Which excitation classes a density-matrix bound needs: H₂BPH⁻, (8e, 7o)

The model geometry is planar Cs, with these bond lengths in Å: B–P 1.82; B–H1 1.23; B–H2 1.22; P–H3 1.44. Angles: H1–B–P 119°, H2–B–P 125°, H3–P–B 99°. Dihedral: H1–B–P–H3 180°. H is the Coulomb Hamiltonian of 8 electrons in the 7 natural orbitals of a ¹A′ CASSCF/cc-pVDZ solution, with 8 inner orbitals (7 a′, 1 a″) kept full. This finite model is defined by its integrals in double precision, and its lower bounds say nothing about the continuum.

Orbitals (Cs labels; main atomic weights):
1 (a′): σ(B–P); P 3p 66%, P 3s 15%
2 (a′): σ(B–H); B 2s 30%, H2 1s 29%, H1 1s 24%
3 (a′): σ(B–H); B 2p 46%, H1 1s 30%
4 (a″): π(B–P); P 3p 70%, B 2p 29%
5 (a″): π*(B–P); B 2p 64%, P 3p 30%
6 (a′): σ*(B–H); B 2s 39%, H2 1s 25%, H1 1s 19%
7 (a′): σ*(B–H); B 2p 47%, H1 1s 25%

The determinant Φ with occupations |2222000⟩ lies at −367.1525 hartree. E is H's lowest singlet eigenvalue, in millihartree (mEh) from there, and −E will be called the correlation energy. If operators are sorted by whether each index is filled or empty in Φ, which classes tighten the lower bound?

Energy bounds are rounded outwards (lower ones down, upper ones up). The gaps and percentages that follow come from the printed numbers.

⟨H⟩ is linear in the one- and two-electron density matrices (the moments), so its minimum under conditions that every state obeys is a lower bound, here certified in interval arithmetic. The minimizing moments are called the optimum. With annihilators a, occupations n = a†a and their total N, ⟨B†B⟩ ≥ 0 for any linear combination B of monomials aa (D), a†a† (Q) or a†a (G). For aaa (T1) or a†aa (T2), the three-electron terms cancel in ⟨B†B + BB†⟩ ≥ 0. The moments are spin-invariant, and obey the sum rules ⟨X(N − 8)⟩ = ⟨XS_z⟩ = 0 for X = 1 or a†a.

Full CI (260 ¹A′ functions) gives a state Ψ with the leading weights |2222000⟩ 0.951, |2220200⟩ 0.026, |2112011⟩ 0.0072, |2202002⟩ 0.0033, |2022020⟩ 0.0030, |2202020⟩ 0.0023 and occupations 1.994, 1.982, 1.980, 1.944, 0.062, 0.021, 0.017. Ψ proves E ≤ −46.3237 and is numerically exact, so a lower bound's gap to that is its own slack. DQG gives E ≥ −50.33 in 0.4 s, a gap of 4.0063 mEh, or 8.6% of the correlation energy.

Write o for an annihilator on the filled orbitals 1, 2, 3 and 4, and v for one on the empty 5, 6 and 7. The column Φ has ⟨B†B⟩, or ⟨B†B + BB†⟩, in Φ for a monomial B on distinct spin orbitals. Moments are uncertified. Barring one class of monomials from the B of DQG gives:
class | monomials | Φ | E ≥ without it | factor on the gap
oo (D) | C(8,2) = 28 | 1 | −51.53 | ×1.30
ov (D) | 8×6 = 48 | 0 | −50.61 | ×1.07
vv (D) | C(6,2) = 15 | 0 | −51.61 | ×1.32
o†o† (Q) | C(8,2) = 28 | 0 | −54.33 | ×2.00
o†v† (Q) | 8×6 = 48 | 0 | −52.00 | ×1.42
v†v† (Q) | C(6,2) = 15 | 1 | −53.81 | ×1.87
o†o (G) | 8×8 = 64 | 0 | −56.12 | ×2.45
o†v (G) | 8×6 = 48 | 0 | −104.6 | ×14.5
v†o (G) | 6×8 = 48 | 1 | −104.2 | ×14.4
v†v (G) | 6×6 = 36 | 0 | −56.63 | ×2.57

Without vv, the optimum violates D, for example on orbitals 4 [π(B–P)], 5 [π*(B–P)] and 6 [σ*(B–H)]. Take B₁ = a₄↓a₄↑, B₂ = a₅↓a₅↑ and B₃ = a₆↓a₆↑.
rounded mean of | Ψ | optimum
B₁†B₁ = n₄↑n₄↓ | 0.9708 | 0.9683
B₂†B₂ = n₅↑n₅↓ | 0.0295 | 0.0332
B₃†B₃ = n₆↑n₆↓ | 0.0057 | 0.0041
B₁†B₂ = a†₄↑a†₄↓a₅↓a₅↑ | −0.1606 | −0.1658
B₁†B₃ = a†₄↑a†₄↓a₆↓a₆↑ | −0.0023 | −0.0137
B₂†B₃ = a†₅↑a†₅↓a₆↓a₆↑ | 0.0015 | −0.0083
For B = B₁ + 4B₂ + 4B₃, the last column gives ⟨B†B⟩ = 0.9683 + 16×0.0332 + 16×0.0041 − 8×0.1658 − 8×0.0137 − 32×0.0083 = −0.1365, against 0.2788 in Ψ.

Without o†o†, the optimum violates Q, for example on orbitals 4 [π(B–P)] and 5 [π*(B–P)]. Take B₁ = a†₅↑a†₅↓ and B₂ = a†₄↑a†₄↓.
rounded mean of | Ψ | optimum
B₁†B₁ = (1−n₅↑)(1−n₅↓) = 1 − n₅↑ − n₅↓ + n₅↑n₅↓ | 0.968 | 0.959
B₂†B₂ = (1−n₄↑)(1−n₄↓) = 1 − n₄↑ − n₄↓ + n₄↑n₄↓ | 0.027 | 0.022
B₁†B₂ = a₅↓a₅↑a†₄↑a†₄↓ = a†₄↑a†₄↓a₅↓a₅↑ | −0.161 | −0.167
In the last column the cross term's size exceeds the Cauchy–Schwarz limit √(0.959×0.022) = 0.145. For B = B₁ + 5B₂, ⟨B†B⟩ = 0.959 + 25×0.022 − 10×0.167 = −0.161, against 0.033 in Ψ.

Without o†v, the optimum violates G, for example on orbitals 3 [σ(B–H)], 4 [π(B–P)], 5 [π*(B–P)] and 7 [σ*(B–H)]. Take B₁ = a†₅↑a₄↑, B₂ = a†₄↓a₅↓ and B₃ = a†₃↑a₇↑.
rounded mean of | Ψ | optimum
B₁†B₁ = n₄↑(1−n₅↑) = n₄↑ − n₄↑n₅↑ | 0.969 | 0.964
B₂†B₂ = (1−n₄↓)n₅↓ = n₅↓ − n₄↓n₅↓ | 0.028 | 0.033
B₃†B₃ = (1−n₃↑)n₇↑ = n₇↑ − n₃↑n₇↑ | 0.006 | 0.026
B₁†B₂ = a†₄↑a₅↑a†₄↓a₅↓ = a†₄↑a†₄↓a₅↓a₅↑ | −0.161 | −0.175
B₁†B₃ = a†₄↑a₅↑a†₃↑a₇↑ = −a†₃↑a†₄↑a₇↑a₅↑ | 0.006 | 0.157
B₂†B₃ = a†₅↓a₄↓a†₃↑a₇↑ = −a†₃↑a†₅↓a₇↑a₄↓ | −0.002 | 0.001
For B = B₁ + 3B₂ − 3B₃, the last column gives ⟨B†B⟩ = 0.964 + 9×0.033 + 9×0.026 − 6×0.175 − 6×0.157 − 18×0.001 = −0.515, against 0.309 in Ψ.

Now add one three-index class to DQG. An eigenvalue is the least value of a condition's mean square over B with coefficients of norm 1, here at the DQG optimum (– if above −10⁻⁵).
class | monomials | Φ | eigenvalue | E ≥ | gap closed
ooo (T1) | C(8,3) = 56 | 1 | – | −50.33 | 0%
oov (T1) | C(8,2)×6 = 168 | 0 | −0.0023 | −48.71 | 40%
ovv (T1) | 8×C(6,2) = 120 | 0 | −0.0023 | −49.55 | 19%
vvv (T1) | C(6,3) = 20 | 1 | – | −50.33 | 0%
o†oo (T2) | 8×C(8,2) = 224 | 0 | −0.0012 | −50.07 | 6.5%
o†ov (T2) | 8×8×6 = 384 | 0 | −0.0028 | −48.49 | 46%
o†vv (T2) | 8×C(6,2) = 120 | 1 | – | −50.33 | 0%
v†oo (T2) | 6×C(8,2) = 168 | 1 | – | −50.33 | 0%
v†ov (T2) | 6×8×6 = 288 | 0 | −0.0029 | −49.16 | 29%
v†vv (T2) | 6×C(6,2) = 90 | 0 | −0.00008 | −50.33 | 0%

Within o†ov, the DQG optimum violates T2, for example on orbitals 2, 3 [σ(B–H)] and 6, 7 [σ*(B–H)]. Take B₁ = a†₂↓a₆↑a₃↑ and B₂ = a†₃↓a₇↑a₃↑ (braces are anticommutators).
rounded mean of | Ψ | DQG
{B₁†, B₁} = (1−n₂↓)n₃↑n₆↑ + n₂↓(1−n₃↑)(1−n₆↑) = n₂↓ − n₂↓n₃↑ − n₂↓n₆↑ + n₃↑n₆↑ | 0.0072 | 0.0080
{B₂†, B₂} = n₃↑(1−n₃↓)n₇↑ + (1−n₃↑)n₃↓(1−n₇↑) | 0.0032 | 0.0015
{B₁†, B₂} = −[n₃↑ + (1−n₃↑)]a†₃↓a†₆↑a₇↑a₂↓ = −a†₃↓a†₆↑a₇↑a₂↓ | −0.0045 | −0.0048
In the last column the cross term's size exceeds the Cauchy–Schwarz limit √(0.0080×0.0015) = 0.0035. For B = B₁ + 2B₂, ⟨B†B + BB†⟩ = 0.0080 + 4×0.0015 − 4×0.0048 = −0.0052, against 0.0020 in Ψ. Alone, this 2×2 block gives E ≥ −50.26, closing 1.7% of the gap.

Two classes in the same B also bring their cross terms. The best six of the 21 pairs within T1 or T2:
pair | their separate shares | E ≥ | gap closed
o†ov with v†ov | 46% and 29% | −47.634 | 67%
o†oo with v†ov | 6.5% and 29% | −47.802 | 63%
o†ov with v†vv | 46% and 0% | −47.870 | 61%
o†ov with v†oo | 46% and 0% | −48.016 | 58%
oov with ovv | 40% and 19% | −48.040 | 57%
o†vv with v†ov | 0% and 29% | −48.200 | 53%

Across o†ov and v†ov, the DQG optimum violates T2, for example on orbitals 3 [σ(B–H)], 4 [π(B–P)] and 5 [π*(B–P)]. Take B₁ = a†₅↓a₅↑a₃↓ and B₂ = a†₃↑a₅↑a₄↑.
rounded mean of | Ψ | DQG
{B₁†, B₁} = n₃↓n₅↑(1−n₅↓) + (1−n₃↓)(1−n₅↑)n₅↓ = n₅↓ + n₃↓n₅↑ − n₃↓n₅↓ − n₅↑n₅↓ | 0.00113 | 0.00056
{B₂†, B₂} = (1−n₃↑)n₄↑n₅↑ + n₃↑(1−n₄↑)(1−n₅↑) | 0.00049 | 0.00000
{B₁†, B₂} = [n₅↑ + (1−n₅↑)]a†₃↑a†₃↓a₅↓a₄↑ = a†₃↑a†₃↓a₅↓a₄↑ | −0.00003 | 0.00019
In the last column B₂ has a mean square of about zero, which by Cauchy–Schwarz leaves no room for such a cross term. For B = B₁ − 2B₂, ⟨B†B + BB†⟩ = 0.00056 + 4×0.00000 − 4×0.00019 = −0.00020, against 0.00321 in Ψ. Alone, this 2×2 block gains next to nothing.

Across o†oo and v†ov, the DQG optimum violates T2, for example on orbitals 2, 3 [σ(B–H)], 4 [π(B–P)], 5 [π*(B–P)] and 6, 7 [σ*(B–H)]. Take B₁ = a†₄↓a₃↑a₂↓, B₂ = a†₅↑a₇↑a₂↑ and B₃ = a†₅↑a₆↑a₃↑, with {B₁†, B₂} = 0.
rounded mean of | Ψ | DQG
{B₁†, B₁} = n₂↓n₃↑(1−n₄↓) + (1−n₂↓)(1−n₃↑)n₄↓ = n₄↓ + n₂↓n₃↑ − n₂↓n₄↓ − n₃↑n₄↓ | 0.0309 | 0.0307
{B₂†, B₂} = n₂↑(1−n₅↑)n₇↑ + (1−n₂↑)n₅↑(1−n₇↑) | 0.0069 | 0.0084
{B₃†, B₃} = n₃↑(1−n₅↑)n₆↑ + (1−n₃↑)n₅↑(1−n₆↑) | 0.0064 | 0.0046
{B₁†, B₃} = −[n₃↑ + (1−n₃↑)]a†₂↓a†₅↑a₆↑a₄↓ = −a†₂↓a†₅↑a₆↑a₄↓ | 0.0037 | 0.0075
{B₂†, B₃} = [(1−n₅↑) + n₅↑]a†₂↑a†₇↑a₆↑a₃↑ = a†₂↑a†₇↑a₆↑a₃↑ | 0.0057 | 0.0060
For B = B₁ + 2B₂ − 3B₃, the last column gives ⟨B†B + BB†⟩ = 0.0307 + 4×0.0084 + 9×0.0046 − 6×0.0075 − 12×0.0060 = −0.0113, against 0.0255 in Ψ. Alone, this 3×3 block gives E ≥ −50.25, closing 2.0% of the gap.

From the best pair, classes are added according to the eigenvalue that they expose at the last optimum.
added | eigenvalue | spin-adapted operators | E ≥ | gap over −E | DQG gap closed | seconds
o†ov, v†ov | −0.0032 | 252 | −47.634 | 2.8% | 67% | 1.0
v†oo | −0.0013 | 318 | −47.213 | 1.9% | 78% | 1.0
v†vv | −0.00055 | 354 | −46.605 | 0.61% | 93% | 1.4
o†oo | −0.00012 | 442 | −46.4474 | 0.27% | 97% | 2.6
o†vv | −0.00004 | 490 | −46.3703 | 0.10% | 99% | 3.2
ooo, oov, ovv, vvv | not calculated | 637 | −46.3703 | 0.10% | 99% | 4.1

With 40% of the operators, o†ov and v†ov bring 68% of what all of T1 and T2 bring.